A wire network of nine cells at flux 1/5 per square

· · · 1 ·
2 2 3 4 5
6 7 8 4 ·
· · 9 · ·

Equal digits mark the unit squares of one cell, and thin wires follow the cells' outlines. With f = 1/5 flux quanta per square, bound the lowest eigenvalue λ of (−i d/ds − a)², where a is the vector potential along a wire and junctions are Kirchhoff. In a superconductor, λ sets the Little–Parks shift of Tc.

Bounds are rounded outwards (lower ones down, upper ones up). Percentages come from the printed bounds.

From the picture's lower left corner, the junctions are at A(2, 3), B(3, 3), C(4, 3), D(0, 2), E(1, 2), F(2, 2), G(3, 2), H(4, 2), I(1, 1), J(2, 1), K(3, 1). A ring of length P whose flux is δ from an integer costs at least (2πδ/P)². Share out each wire's kinetic energy among rings:

cells enclosed | wires | P | flux | level | share | share×level ≥
1 | BC BC′ | 4 | 1/5 | π²/100 | 1/2 | 0.0493
4 | BC BG CH GK HK | 6 | 2/5 | 4π²/225 | 1/10 | 0.0175
5 | CH CH′ | 4 | 1/5 | π²/100 | 1/2 | 0.0493
6 | DE DI EI | 4 | 1/5 | π²/100 | 1/5 | 0.0197
9 | JK JK′ | 4 | 1/5 | π²/100 | 1/2 | 0.0493
1, 4 | BC′ BG CH GK HK | 8 | 3/5 | π²/100 | 1/5 | 0.0197
2, 3 | AB AD BG DE EF FG | 8 | 3/5 | π²/100 | 2/5 | 0.0394
2, 6 | AD AF DI EF EI | 8 | 3/5 | π²/100 | 1/5 | 0.0197
2, 7 | AD AF DE EI FJ IJ | 8 | 3/5 | π²/100 | 1/5 | 0.0197
3, 4 | AB AF BC CH FG GK HK | 8 | 3/5 | π²/100 | 1/10 | 0.0098
3, 8 | AB AF BG FJ GK JK | 6 | 2/5 | 4π²/225 | 1/10 | 0.0175
4, 5 | BC BG CH′ GK HK | 8 | 3/5 | π²/100 | 1/5 | 0.0197
6, 7 | DE DI EF FJ IJ | 6 | 2/5 | 4π²/225 | 1/5 | 0.0350
7, 8 | EF EI FG GK IJ JK | 6 | 2/5 | 4π²/225 | 1/10 | 0.0175
8, 9 | FG FJ GK JK′ | 6 | 2/5 | 4π²/225 | 1/10 | 0.0175
2, 6, 7 | AD AF DI FJ IJ | 8 | 4/5 | π²/400 | 1/10 | 0.0024
7, 8, 9 | EF EI FG GK IJ JK′ | 8 | 3/5 | π²/100 | 1/10 | 0.0098
1, 3, 4, 5, 8, 9 | AB AF BC′ CH′ FJ HK JK′ | 14 | 7/5 | 4π²/1225 | 3/10 | 0.0096
2, 3, 4, 6, 7, 8 | AB AD BC CH DI HK IJ JK | 12 | 8/5 | π²/225 | 1/10 | 0.0043

No wire's shares may exceed 1 in all, and each wire collects share×level from every ring through it. The phase θ is for later.

wire | cells beside it | ℓ | θ = 2πf∫x dy | share used | cost per probability
AB | 3 | 1 | 0 | 1 | 0.0394 + 0.0098 + 0.0175 + 0.0096 + 0.0043 = 0.0806
AD | 2 | 3 | 0 | 1 | 0.0394 + 0.0197 + 0.0197 + 0.0024 + 0.0043 = 0.0855
AF | 2, 3 | 1 | −4π/5 | 1 | 0.0197 + 0.0197 + 0.0098 + 0.0175 + 0.0024 + 0.0096 = 0.0787
BC | 1, 4 | 1 | 0 | 1 | 0.0493 + 0.0175 + 0.0098 + 0.0197 + 0.0043 = 0.1006
BC′ | 1 | 3 | −2π/5 | 1 | 0.0493 + 0.0197 + 0.0096 = 0.0786
BG | 3, 4 | 1 | −6π/5 | 1 | 0.0175 + 0.0197 + 0.0394 + 0.0175 + 0.0197 = 0.1138
CH | 4, 5 | 1 | −8π/5 | 1 | 0.0175 + 0.0493 + 0.0197 + 0.0098 + 0.0043 = 0.1006
CH′ | 5 | 3 | −2π | 1 | 0.0493 + 0.0197 + 0.0096 = 0.0786
DE | 2, 6 | 1 | 0 | 1 | 0.0197 + 0.0394 + 0.0197 + 0.0350 = 0.1138
DI | 6 | 2 | 0 | 4/5 | 0.0197 + 0.0197 + 0.0350 + 0.0024 + 0.0043 = 0.0811
EF | 2, 7 | 1 | 0 | 1 | 0.0394 + 0.0197 + 0.0350 + 0.0175 + 0.0098 = 0.1214
EI | 6, 7 | 1 | −2π/5 | 4/5 | 0.0197 + 0.0197 + 0.0197 + 0.0175 + 0.0098 = 0.0864
FG | 3, 8 | 1 | 0 | 4/5 | 0.0394 + 0.0098 + 0.0175 + 0.0175 + 0.0098 = 0.0940
FJ | 7, 8 | 1 | −4π/5 | 1 | 0.0197 + 0.0175 + 0.0350 + 0.0175 + 0.0024 + 0.0096 = 0.1017
GK | 4, 8 | 1 | −6π/5 | 1 | 0.0175 + 0.0197 + 0.0098 + 0.0175 + 0.0197 + 0.0175 + 0.0175 + 0.0098 = 0.1290
HK | 4 | 2 | −8π/5 | 1 | 0.0175 + 0.0197 + 0.0098 + 0.0197 + 0.0096 + 0.0043 = 0.0806
IJ | 7 | 1 | 0 | 4/5 | 0.0197 + 0.0350 + 0.0175 + 0.0024 + 0.0098 + 0.0043 = 0.0887
JK | 8, 9 | 1 | 0 | 4/5 | 0.0493 + 0.0175 + 0.0175 + 0.0043 = 0.0886
JK′ | 9 | 3 | 2π/5 | 1 | 0.0493 + 0.0175 + 0.0098 + 0.0096 = 0.0862

The cheapest wire bounds the whole, so λ ≥ 0.0786, set by BC′ and CH′. From above, London's trial state has constant modulus. If its phase winds (0, 1, 0, 1, 0, 0, 0, 0, 0) times around the cells, its loop currents 2πj obey Kirchhoff's equations, with lengths as resistances and winding − flux as the source:

4j₁ − j₄ = −1/5
6j₂ − j₃ − j₆ − j₇ = 1 − 2/5
−j₂ + 4j₃ − j₄ − j₈ = −1/5
−j₁ − j₃ + 6j₄ − j₅ − j₈ = 1 − 2/5
−j₄ + 4j₅ = −1/5
−j₂ + 4j₆ − j₇ = −1/5
−j₂ − j₆ + 4j₇ − j₈ = −1/5
−j₃ − j₄ − j₇ + 4j₈ − j₉ = −1/5
−j₈ + 4j₉ = −1/5

Thus j ≈ (−0.0319, 0.0773, −0.0304, 0.0724, −0.0319, −0.0457, −0.0600, −0.0715, −0.0679), and Σj×(right side) ≈ 0.1577. Times 4π², over the total length 29, this gives λ ≤ 0.2147. The windings (0, 0, 0, 1, 0, 0, 0, 0, 0) give the next-lowest value, 0.2802.

Solving on each wire gives an exact count. The levels below k² number Σ⌊kℓ/π⌋ plus the negative pivots of the Hermitian matrix with diagonal Σ cot kℓ and off-diagonals −Σexp(iθ)/sin kℓ.

Here every kℓ is below π, so only the pivots count.

k | pivots, A to K | count
0.4256 | 4.71, 5.68, 3.52, 3.08, 4.71, 6.18, 3.93, 0.528, 2.73, 3.01, 0.0071 | 0
0.4257 | 4.71, 5.67, 3.51, 3.08, 4.71, 6.18, 3.93, 0.526, 2.73, 3.00, −0.0050 | 1

The count gives 0.181135 ≤ λ ≤ 0.181221. The rings reach 43% of that upper bound, and London's exceeds it by 18%.

The three methods at this and other fields:

flux f | rings' bound, best shares | λ | London's bound | windings
1/16 | 0.0249 | 0.0409 to 0.0410 | 0.0417 | (0, 0, 0, 0, 0, 0, 0, 0, 0)
1/8 | 0.0728 | 0.137 to 0.138 | 0.167 | (0, 0, 0, 0, 0, 0, 0, 0, 0)
3/16 | 0.0867 | 0.177 to 0.178 | 0.215 | (0, 1, 0, 1, 0, 0, 0, 0, 0)
1/5 | 0.0831 | 0.181135 to 0.181221 | 0.215 | (0, 1, 0, 1, 0, 0, 0, 0, 0)
1/4 | 0.119 | 0.209 to 0.210 | 0.247 | (0, 1, 0, 1, 0, 0, 0, 0, 0)
3/8 | 0.113 | 0.286 to 0.287 | 0.363 | (0, 1, 0, 1, 0, 0, 0, 1, 0)
1/2 | 0.154 | 0.309 to 0.310 | 0.491 | (0, 1, 0, 1, 1, 1, 0, 1, 0)